Ground state of 5 logarithmic charges on the real line beside 1 fixed charge

5 classical unit charges move on the real line, with the pair energy −ln|x − x′|. Each also has the energy U(x) = x²/2 − x − 2 ln|x|, from a displaced harmonic trap and a charge 2 fixed at 0. Find the lowest energy E₀, and how many charges lie on each side of 0.

Bounds, including the cost of any other n, are rounded outwards (lower ones down, upper ones up). Gaps come from the printed bounds.

With the order fixed, and the number n of charges left of 0, every term is convex, so the energy lies above its tangent plane and a stationary point is that sector's minimum. Following Stieltjes, let y = Π(x − x_i). The force on x_i from the other mobile charges is y″/(2y′), and must equal U′ = x − 1 − 2/x. So xy″ + (−2x² + 2x + 4)y′ vanishes at all 5 zeros of y, and is a multiple of y. The leading power fixes the factor as −10x + λ, with λ still free.

Moving −10xy to the left leaves a tridiagonal eigenvalue problem for λ:
1 ↦ 10x
x ↦ 8x² + 2x + 4
x² ↦ 6x³ + 4x² + 10x
x³ ↦ 4x⁴ + 6x³ + 18x²
x⁴ ↦ 2x⁵ + 8x⁴ + 28x³
x⁵ ↦ 10x⁵ + 40x⁴
The leading minors of λ minus this matrix, by the three-term recursion, are
λ
λ² − 2λ − 40
λ³ − 6λ² − 112λ + 160
λ⁴ − 12λ³ − 184λ² + 1048λ + 3360
λ⁵ − 20λ⁴ − 200λ³ + 3192λ² + 7520λ − 44800
λ⁶ − 30λ⁵ − 80λ⁴ + 6152λ³ − 9680λ² − 203840λ + 179200

The last has 6 real roots. Each gives a y with a different n, as isolating its zeros in interval arithmetic shows, so every sector is covered. Σx and E use the unrounded zeros.
λ | Σx | zeros | n | E, at least
−12.385 | 11.192 | 0.746, 1.431, 2.163, 2.961, 3.891 | 0 | −5.3325
−5.747 | 7.874 | −1.477, 1.062, 1.873, 2.722, 3.694 | 1 | −7.600369
0.863 | 4.569 | −1.871, −0.95, 1.489, 2.435, 3.466 | 2 | −7.0173
7.874 | 1.063 | −2.173, −1.323, −0.641, 2.027, 3.174 | 3 | −3.6394
15.524 | −2.762 | −2.437, −1.626, −0.98, −0.454, 2.736 | 4 | 2.7116
23.872 | −6.936 | −2.679, −1.895, −1.27, −0.752, −0.339 | 5 | 12.3740
Each sector attains its E, so −7.600369 ≤ E₀ ≤ −7.600368, with n = 1. Any other n costs at least 0.58 more. For n = 1, y ≈ x⁵ − 7.874x⁴ + 17.06x³ + 3.342x² − 42.46x + 29.55.

Cluster bounds, for comparison. Averaging over all subsets of m charges, E is 20/(m(m − 1)) times the mean energy of a subset in the weaker field tU, with t = (m − 1)/4. The same equation gives a subset's minimum. The last column is the gap per pair, relative to the unit coupling.
m | t | best positions | minimum | factor | lower bound | gap
2 | 1/4 | −1.401, 2.711 | −1.24462 | 10 | −12.447 | 48%
3 | 1/2 | −1.45, 1.639, 3.266 | −3.07837 | 10/3 | −10.262 | 27%
4 | 3/4 | −1.469, 1.257, 2.333, 3.532 | −5.22699 | 5/3 | −8.712 | 11%